Lattice gas on the edge-centred cubic lattice, with V₁, V₂, V₃, V₃′, ε_A and ε_B

The infinite edge-centred cubic lattice consists of the integer points (x, y, z) with no odd coordinate (type A) or one (type B), with metric R² = x² + y² + z². Each site has an occupation n = 0 or 1, and H = Σ V nᵢnⱼ, counting each pair once, with couplings labelled by symmetry class. A particle also costs ε_A on type A and ε_B on type B.

class | R² | example | pairs per site
1 | 1 | (0,0,0) to (1,0,0), A–B | 3/2
2 | 2 | (1,0,0) to (0,1,0), B–B | 3
3 | 4 | (0,1,0) to (2,1,0), B–B, no site at its midpoint | 3/2
3′ | 4 | (0,0,0) to (2,0,0), A–A | 3/4

Bound the least energy per site E₀ at each density θ from 0 to 1, for (V₁, V₂, V₃, V₃′, ε_A, ε_B) = (6, 3, −1, 2, 0, 0), (8, 2, 4, 4, 5, 0) and (4, 1, 1, 1, 0, 3).

With spatial averages θ = ⟨n⟩ and P = ⟨nᵢnⱼ⟩, the energy per site is E = (3/2)V₁P₁ + 3V₂P₂ + (3/2)V₃P₃ + (3/4)V₃′P₃′ + (1/4)ε_A θ_A + (3/4)ε_B θ_B. An inequality that holds in every state of a small cluster can be averaged over all the cluster's symmetry images. That makes it a linear constraint on these moments in any configuration, periodic or not. Below, a, b, c, … are the values on a cluster's sites, in order, and brackets give the classes of their pairs. Coexisting domains of two structures attain the chord between their points (θ, E). Kanamori's method proves a chord to be E₀ by writing E minus the chord as a sum of nonnegative terms. Overall θ = (θ_A + 3θ_B)/4.

For (6, 3, −1, 2, 0, 0), E = 9P₁ + 9P₂ − (3/2)P₃ + (3/2)P₃′. A search of periodic cells suggests these structures, with moments (θ_A, θ_B, P₁, P₂, P₃, P₃′):
I: the empty lattice; (0, 0, 0, 0, 0, 0); θ = 0, E = 0
II: particles only where y ≡ 1 mod 2 (4-site cell, space group P4/mmm); (0, 1/3, 0, 0, 1/3, 0); θ = 1/4, E = −1/2
III: particles only where x + y ≡ 1 mod 2 (4-site cell, space group P4/mmm); (0, 2/3, 0, 1/3, 2/3, 0); θ = 1/2, E = 2
IV: vacancies on type A and particles on type B; (0, 1, 0, 1, 1, 0); θ = 3/4, E = 15/2
V: vacancies only where x + y + z ≡ 0 mod 4 (8-site cell, space group Fm-3m); (1/2, 1, 1/2, 1, 1, 0); θ = 7/8, E = 12
VI: the full lattice; (1, 1, 1, 1, 1, 1); θ = 1, E = 18

On the pair a (0,1,0), b (2,1,0) [types BB; in class 3], L₁ = ⟨b(1−a)⟩ = θ_B − P₃ ≥ 0.
Chord I–II is exact, as E + 2θ = (3/2)L₁ + (1/2)θ_A + 9P₁ + 9P₂ + (3/2)P₃′ ≥ 0.
On the tetrahedron a (0,0,0), b (1,0,0), c (0,1,0), d (0,0,1) [types ABBB; ab, ac, ad in class 1; bc, bd, cd in 2], the integer N = a+b+c+d has ⟨N⟩ = θ_A + 3θ_B and ⟨N²⟩ = θ_A + 3θ_B + 6P₁ + 6P₂, so (N−1)(N−2) ≥ 0 gives L₂ = 1 − θ_A − 3θ_B + 3P₁ + 3P₂ ≥ 0.
Chord II–III is exact, as E − (10θ − 3) = (3/2)L₁ + 3L₂ + (1/2)θ_A + (3/2)P₃′ ≥ 0.
On the sites of L₂, N = a+b+c+d has ⟨N⟩ = θ_A + 3θ_B and ⟨N²⟩ = θ_A + 3θ_B + 6P₁ + 6P₂, so (N−2)(N−3) ≥ 0 gives L₃ = 3 − 2θ_A − 6θ_B + 3P₁ + 3P₂ ≥ 0.
Chord III–IV is exact, as E − (22θ − 9) = (3/2)L₁ + 3L₃ + (1/2)θ_A + (3/2)P₃′ ≥ 0.
On (0,0,0), (1,0,0) [types AB; in class 1], L₄ = ⟨(1−a)(1−b)⟩ = 1 − θ_A − θ_B + P₁ ≥ 0.
On (1,0,0), (0,1,0) [types BB; in class 2], L₅ = ⟨(1−a)(1−b)⟩ = 1 − 2θ_B + P₂ ≥ 0.
Chord IV–V is exact, as E − (36θ − 39/2) = 9L₄ + 9L₅ + (3/2)(1 − P₃) + (3/2)P₃′ ≥ 0.
On (0,0,0), (2,0,0) [types AA; in class 3′], L₆ = ⟨(1−a)(1−b)⟩ = 1 − 2θ_A + P₃′ ≥ 0.
Chord V–VI is exact, as E − (48θ − 30) = 9L₄ + 9L₅ + (3/2)L₆ + 9(1 − θ_B) + (3/2)(1 − P₃) ≥ 0.

So at chemical potential μ the ground state has θ = 1/4 for −2 < μ < 10, θ = 1/2 for 10 < μ < 22, θ = 3/4 for 22 < μ < 36 and θ = 7/8 for 36 < μ < 48. A linear program at fixed θ also bounds E₀, starting from the range that the one-site moments leave each term alone (Fréchet's inequalities). The table gives its bound at the θ of II, III, IV and V as larger clusters are admitted, and the worst gap there, relative to the 21/8 by which IV beats a random arrangement with the same θ, which has E = 81/8.

θ | 1/4 | 1/2 | 3/4 | 7/8 | gap
each term alone (Fréchet) | −1/2 | −3/4 | 15/2 | 12 | 105%
plus L on ≤ 4 sites | −1/2 | 2 | 15/2 | 12 | 0

For (8, 2, 4, 4, 5, 0), E = (5/4)θ_A + 12P₁ + 6P₂ + 6P₃ + 3P₃′. The candidates are:
I: θ = 0, E = 0
VII: particles only at (2,1,0), (2,3,0), (0,0,1), (1,2,2), (3,2,2), (0,0,3), with periods (4,0,0), (0,4,0), (0,0,4) (32-site cell, space group Pm-3n); (0, 1/4, 0, 0, 0, 0); θ = 3/16, E = 0
VIII: particles only at (0,0,0), (1,2,0), (3,2,0), (2,0,1), (0,1,2), (2,2,2), (0,3,2), (2,0,3), with periods (4,0,0), (0,4,0), (0,0,4) (32-site cell, space group Pm-3n); (1/4, 1/4, 0, 0, 0, 0); θ = 1/4, E = 5/16
IX: particles only at (0,0,0), (2,1,0), (1,2,0), (2,0,1), (0,2,1), (1,0,2), (0,1,2), with periods (2,2,2), (2,−2,2), (−2,2,2) (16-site cell, space group Im-3m); (1/4, 1/2, 0, 1/4, 0, 0); θ = 7/16, E = 29/16
X: vacancies only at (0,0,0), (2,0,0), (2,1,0), (0,2,0), (0,0,1), (0,1,2), (0,0,3), with periods (2,2,2), (2,−2,2), (−2,2,2) (16-site cell, space group I4/mmm); (1/4, 2/3, 1/12, 5/12, 1/3, 0); θ = 9/16, E = 93/16
IV: θ = 3/4, E = 12
V: θ = 7/8, E = 149/8
VI: θ = 1, E = 113/4

Chord I–VII is exact, as E = (5/4)θ_A + 12P₁ + 6P₂ + 6P₃ + 3P₃′ ≥ 0.
On the square a (1,0,0), b (0,1,0), c (2,1,0), d (1,2,0) [types BBBB; ab, ac, bd, cd in 2; ad, bc in 3], N = a+b+c+d has ⟨N⟩ = 4θ_B and ⟨N²⟩ = 4θ_B + 8P₂ + 4P₃, so (N−1)(N−2) ≥ 0 gives L₇ = 1 − 4θ_B + 4P₂ + 2P₃ ≥ 0.
Chord VII–VIII is exact, as E − (5θ − 15/16) = (15/16)L₇ + 12P₁ + (9/4)P₂ + (33/8)P₃ + 3P₃′ ≥ 0.
Chord VIII–IX is exact, as E − (8θ − 27/16) = (3/4)L₂ + (15/16)L₇ + (39/4)P₁ + (33/8)P₃ + 3P₃′ ≥ 0.
On the sites of L₁, L₈ = ⟨(1−a)(1−b)⟩ = 1 − 2θ_B + P₃ ≥ 0.
On (0,0,0), (1,0,0), (2,0,0) [types ABA; ab, bc in 1; ac in 3′], (a+b+c−1)(a+b+c−2) ≥ 0 gives L₉ = 1 − 2θ_A − θ_B + 2P₁ + P₃′ ≥ 0.
On (0,0,0), (1,0,0), (0,1,0) [types ABB; ab, ac in 1; bc in 2], (a+b+c−1)(a+b+c−2) ≥ 0 gives L₁₀ = 1 − θ_A − 2θ_B + 2P₁ + P₂ ≥ 0.
On the sites of L₇, N = a+b+c+d has ⟨N⟩ = 4θ_B and ⟨N²⟩ = 4θ_B + 8P₂ + 4P₃, so (N−2)(N−3) ≥ 0 gives L₁₁ = 3 − 8θ_B + 4P₂ + 2P₃ ≥ 0.
Chord IX–X is exact, as E − (32θ − 195/16) = (45/8)L₈ + (3/4)L₉ + (21/4)L₁₀ + (3/16)L₁₁ + (9/4)P₃′ ≥ 0.
Chord X–IV is exact, as E − (33θ − 51/4) = (1/2)L₃ + 6L₈ + (3/4)L₉ + (9/2)L₁₀ + (9/4)P₃′ ≥ 0.
Chord IV–V is exact, as E − (53θ − 111/4) = 12L₄ + 6L₅ + 6L₈ + (15/4)(1 − θ_B) + 3P₃′ ≥ 0.
Chord V–VI is exact, as E − (77θ − 195/4) = 12L₄ + 6L₅ + 3L₆ + 6L₈ + (87/4)(1 − θ_B) ≥ 0.
So θ = 3/16 for 0 < μ < 5, θ = 1/4 for 5 < μ < 8, θ = 7/16 for 8 < μ < 32, θ = 9/16 for 32 < μ < 33, θ = 3/4 for 33 < μ < 53 and θ = 7/8 for 53 < μ < 77.

For (4, 1, 1, 1, 0, 3), E = (9/4)θ_B + 6P₁ + 3P₂ + (3/2)P₃ + (3/4)P₃′. The candidates are:
I: θ = 0, E = 0
XI: particles only where x + y + z ≡ 0 mod 4 (8-site cell, space group Fm-3m); (1/2, 0, 0, 0, 0, 0); θ = 1/8, E = 0
XII: particles only where 2x + y + z ≡ 0 mod 4 (8-site cell, space group P4/mmm); (1/2, 1/6, 0, 0, 0, 1/6); θ = 1/4, E = 1/2
IX: θ = 7/16, E = 15/8
X: θ = 9/16, E = 15/4
IV: θ = 3/4, E = 27/4
V: θ = 7/8, E = 39/4
VI: θ = 1, E = 27/2

Chord I–XI is exact, as E = (9/4)θ_B + 6P₁ + 3P₂ + (3/2)P₃ + (3/4)P₃′ ≥ 0.
On a (0,0,0), b (1,0,0), c (2,0,0), d (0,1,0), e (2,1,0), f (1,2,0) [types ABABBB], add these lines, whose means follow the arrows:
  −(a + c) → −2θ_A
  f − (b + d + e) → −2θ_B
  ab + ad + bc + ce → 4P₁
  bd + be → 2P₂
  de → P₃
  2ac → 2P₃′
  ae + cd − (af + cf) → 0, in a further class 4, with R² = 5
Over 2⁶ states the least sum is −1, so L₁₂ = 1 − 2θ_A − 2θ_B + 4P₁ + 2P₂ + P₃ + 2P₃′ ≥ 0.
Chord XI–XII is exact, as E − (4θ − 1/2) = (1/4)L₉ + (1/4)L₁₂ + (9/2)P₁ + (5/2)P₂ + (5/4)P₃ ≥ 0.
Chord XII–IX is exact, as E − ((22/3)θ − 4/3) = (5/6)L₂ + (1/4)L₉ + (1/4)L₁₂ + 2P₁ + (5/4)P₃ ≥ 0.
Chord IX–X is exact, as E − (15θ − 75/16) = (9/8)L₈ + (3/4)L₉ + (9/4)L₁₀ + (3/16)L₁₁ ≥ 0.
Chord X–IV is exact, as E − (16θ − 21/4) = (1/2)L₃ + (3/2)L₈ + (3/4)L₉ + (3/2)L₁₀ ≥ 0.
Chord IV–V is exact, as E − (24θ − 45/4) = 6L₄ + 3L₅ + (3/2)L₈ + (3/4)(1 − θ_B) + (3/4)P₃′ ≥ 0.
Chord V–VI is exact, as E − (30θ − 33/2) = 6L₄ + 3L₅ + (3/4)L₆ + (3/2)L₈ + (21/4)(1 − θ_B) ≥ 0.
So θ = 1/8 for 0 < μ < 4, θ = 1/4 for 4 < μ < 22/3, θ = 7/16 for 22/3 < μ < 15, θ = 9/16 for 15 < μ < 16, θ = 3/4 for 16 < μ < 24 and θ = 7/8 for 24 < μ < 30.

The searches whose results were kept took 0.9 s.